Energy bounds for the spin-1 XX–Heisenberg chain with random bonds

An infinite chain has spins Sₙ of length 1 (ħ = 1). A bond of type A adds 0.25 (SˣₙSˣₙ₊₁ + SʸₙSʸₙ₊₁) to H, and one of type B adds Sₙ·Sₙ₊₁. Each bond is independently A with probability 1/2. Bound the ground-state energy per site, e.

Bounds are rounded outwards (lower ones down, upper ones up). Gaps and percentages come from the printed numbers.

Share each term equally among the windows of three spins that hold it. H is the sum of the windows' operators, so e is at least the mean of their lowest levels.

bonds | frequency | operator | lowest level
AA | 1/4 | 0.125 (Sˣ₁Sˣ₂ + Sʸ₁Sʸ₂) + 0.125 (Sˣ₂Sˣ₃ + Sʸ₂Sʸ₃) | −√6/8 ≈ −0.3062
AB | 1/4 | 0.125 (Sˣ₁Sˣ₂ + Sʸ₁Sʸ₂) + 0.5 S₂·S₃ | −1.0388
BA | 1/4 | 0.5 S₁·S₂ + 0.125 (Sˣ₂Sˣ₃ + Sʸ₂Sʸ₃) | −1.0388
BB | 1/4 | 0.5 S₁·S₂ + 0.5 S₂·S₃ | −1.5

So e ≥ −0.9710.

On four spins equal shares give −0.9645. Shares may depend on the word, if they still add up along the chain. These optimized and rounded ones do better:

bonds | frequency | operator | lowest level
AAA | 1/8 | 0.05 (Sˣ₁Sˣ₂ + Sʸ₁Sʸ₂) + 0.15 (Sˣ₂Sˣ₃ + Sʸ₂Sʸ₃) + 0.05 (Sˣ₃Sˣ₄ + Sʸ₃Sʸ₄) | −0.2955
AAB | 1/8 | 0.05 (Sˣ₁Sˣ₂ + Sʸ₁Sʸ₂) + 0.1 (Sˣ₂Sˣ₃ + Sʸ₂Sʸ₃) + 0.1 S₃·S₄ | −0.3309
ABA | 1/8 | 0.1 (Sˣ₁Sˣ₂ + Sʸ₁Sʸ₂) + 0.8 S₂·S₃ + 0.1 (Sˣ₃Sˣ₄ + Sʸ₃Sʸ₄) | −1.6479
ABB | 1/8 | 0.1 (Sˣ₁Sˣ₂ + Sʸ₁Sʸ₂) + 0.6 S₂·S₃ + 0.3 S₃·S₄ | −1.4808
BAA | 1/8 | 0.1 S₁·S₂ + 0.1 (Sˣ₂Sˣ₃ + Sʸ₂Sʸ₃) + 0.05 (Sˣ₃Sˣ₄ + Sʸ₃Sʸ₄) | −0.3309
BAB | 1/8 | 0.1 S₁·S₂ + 0.05 (Sˣ₂Sˣ₃ + Sʸ₂Sʸ₃) + 0.1 S₃·S₄ | −0.4108
BBA | 1/8 | 0.3 S₁·S₂ + 0.6 S₂·S₃ + 0.1 (Sˣ₃Sˣ₄ + Sʸ₃Sʸ₄) | −1.4808
BBB | 1/8 | 0.3 S₁·S₂ + 0.4 S₂·S₃ + 0.3 S₃·S₄ | −1.5170

So e ≥ −0.9369.

From above, cut the chain into blocks in symmetrized ground states, so that cut bonds average to zero. For example, open blocks have ground energies −0.354 for A, −2.000 for B, −0.894 for AAA, −2.408 for AAB, −2.216 for ABA, −3.274 for ABB, −4.028 for BAB and −4.646 for BBB. Cuts chosen from left to right, each after seeing the bonds of the longest allowed block and the next bond, give e ≤ −0.705 for blocks of up to 2 spins, −0.827 for 4, −0.860 for 6 and −0.871 for 8.

In the optimized lower bounds below, each window may pass to the next any operator on their common spins, which can beat the shares printed above. A gap is the distance to −0.871, as a fraction of |e| ≈ 0.871.

spins | words | equal shares | gap | optimized | gap | time
3 | 4 | −0.9710 | 11% | −0.9645 | 11% | 0.2 s
4 | 8 | −0.9645 | 11% | −0.932 | 7.0% | 1 s

Hence −0.932 ≤ e ≤ −0.871. The lower bound comes from the optimized windows of four spins in this table, by a separate certificate that is not printed. As an uncertified estimate, a matrix-product state on a typical sample of 1500 bonds has −0.888 per site, which suggests that roughly 28% of this gap is the upper bound's.